Spectral gap of a quantum graph with 13 vertices and 21 wires

The wires are EF, FH, JM of length 1; AF, AG, BE, CD, CL, EI, FI of length 2; AC, AL, DE, JK of length 3; AB, BI, DG, GK, HJ, HK, KL of length 4. The Hamiltonian is −d²/dx², with ψ continuous and outgoing slopes that add up to zero at each vertex, so λ₁ = 0. Bound the gap λ₂. How far does it fall when a wire is cut at its midpoint?

Bounds are rounded outwards (lower ones down, upper ones up). Percentages and ratios come from the printed bounds.

Cutting JM disconnects the graph, so rearrangement compares it only with an interval of the same length 57 (Nicaise): λ₂ ≥ π²/3249 ≥ 0.00303.

From above, take ψ linear on each wire, with A = −2, B = −6, C = −2, D = −3, E = −4, F = −2, G = 0, H = 3, I = −5, J = 11, K = 7, L = 0, M = 11.

wire | ℓ | ∫ψ′² | ∫ψ | ∫ψ²
AB | 4 | 4 | −16 | 208/3
AC | 3 | 0 | −6 | 12
AF | 2 | 0 | −4 | 8
AG | 2 | 2 | −2 | 8/3
AL | 3 | 4/3 | −3 | 4
BE | 2 | 2 | −10 | 152/3
BI | 4 | 1/4 | −22 | 364/3
CD | 2 | 1/2 | −5 | 38/3
CL | 2 | 2 | −2 | 8/3
DE | 3 | 1/3 | −21/2 | 37
DG | 4 | 9/4 | −6 | 12
EF | 1 | 4 | −3 | 28/3
EI | 2 | 1/2 | −9 | 122/3
FH | 1 | 25 | 1/2 | 7/3
FI | 2 | 9/2 | −7 | 26
GK | 4 | 49/4 | 14 | 196/3
HJ | 4 | 16 | 28 | 652/3
HK | 4 | 4 | 20 | 316/3
JK | 3 | 16/3 | 27 | 247
JM | 1 | 0 | 11 | 121
KL | 4 | 49/4 | 14 | 196/3
all | 57 | 197/2 | 9 | 1232

With its mean removed, λ₂ ≤ (197/2)/(1232 − 9²/57) = 3743/46762 ≤ 0.08005.

On all such functions, ∫ψ′² − 0.078∫ψ² has the diagonal (1.553, 0.74, 1.151, 0.8493, 2.125, 2.844, 0.74, 1.266, 1.042, 1.375, 0.6933, 0.8493, 0.974) and the off-diagonals −1.013 for ℓ = 1, −0.526 for ℓ = 2, −0.3723 for ℓ = 3 and −0.302 for ℓ = 4. Of its pivots 1.55, 0.681, 1.05, 0.587, 1.44, 1.71, 0.056, −1.05, 8.80, 1.31, 0.500, 0.540, 0.012, one is negative, so these functions' gap exceeds 0.078. The rest of a general ψ vanishes at the vertices, adds its energy without a cross term, and costs at least π²/16. By Cauchy–Schwarz, 1/λ₂ ≤ 1/0.078 + 16/π², so λ₂ ≥ 0.06924. Dividing the wires into equal elements, the same two arguments give:

length | nodes | lower | upper | width/upper | time
1 | 49 | 0.07393 | 0.07449 | 0.75% | 3 ms
1/2 | 106 | 0.07400 | 0.07415 | 0.20% | 6 ms
1/4 | 220 | 0.074025 | 0.074060 | 0.047% | 30 ms
1/8 | 448 | 0.0740297 | 0.0740385 | 0.012% | 0.2 s

On a wire of length ℓ, a solution of energy k² is fixed by its end values, which allows an exact count. The number of levels below k² is Σ⌊kℓ/π⌋ plus the number of negative Gaussian pivots of the vertex matrix with diagonal Σ cot kℓ and off-diagonals −1/sin kℓ.

Here every kℓ is below π, so only the pivots count.

k | pivots, A to M | count
0.27208 | 5.71, 2.48, 3.89, 2.16, 5.30, 6.31, 0.129, −7.86, 25.5, 4.78, 1.77, 1.94, 0.00016 | 1
0.27209 | 5.71, 2.48, 3.89, 2.16, 5.30, 6.31, 0.128, −7.89, 25.5, 4.78, 1.77, 1.94, −7.0×10⁻⁵ | 2

The count alone gives 0.0740275 ≤ λ₂ ≤ 0.0740330, and its lower bound is 24 times the first one. The elements' best lower bound is sharper, so in all 0.0740297 ≤ λ₂ ≤ 0.0740330.

A cut only removes a constraint, so it cannot raise λ₂. The same count is repeated for each wire that lies on a loop.

cut | trial ψ at its vertices | new λ₂ ≥ | new λ₂ ≤ | change of midpoint
HJ | 3, 11 | 0.046967 | 0.046968 | −37%
GK | 0, 7 | 0.051284 | 0.051285 | −31%
KL | 7, 0 | 0.050660 | 0.050661 | −32%
FH | −2, 3 | 0.026173 | 0.026174 | −65%
AB | −2, −6 | 0.062601 | 0.062602 | −15%
HK | 3, 7 | 0.064140 | 0.064141 | −13%
JK | 11, 7 | 0.047433 | 0.047434 | −36%
DG | −3, 0 | 0.068075 | 0.068076 | −8.0%
FI | −2, −5 | 0.065980 | 0.065981 | −11%
AG | −2, 0 | 0.063600 | 0.063601 | −14%
AL | −2, 0 | 0.069339 | 0.069340 | −6.3%
BE | −6, −4 | 0.069358 | 0.069359 | −6.3%
CL | −2, 0 | 0.065949 | 0.065950 | −11%
EF | −4, −2 | 0.062454 | 0.062455 | −16%
BI | −6, −5 | 0.073270 | 0.073271 | −1.0%
CD | −2, −3 | 0.070825 | 0.070826 | −4.3%
DE | −3, −4 | 0.060237 | 0.060238 | −19%
EI | −4, −5 | 0.073642 | 0.073643 | −0.53%
AC | −2, −2 | 0.074027 | 0.074028 | −0.005%
AF | −2, −2 | 0.066828 | 0.066829 | −9.7%

Among these, the largest fall is 65%, for FH.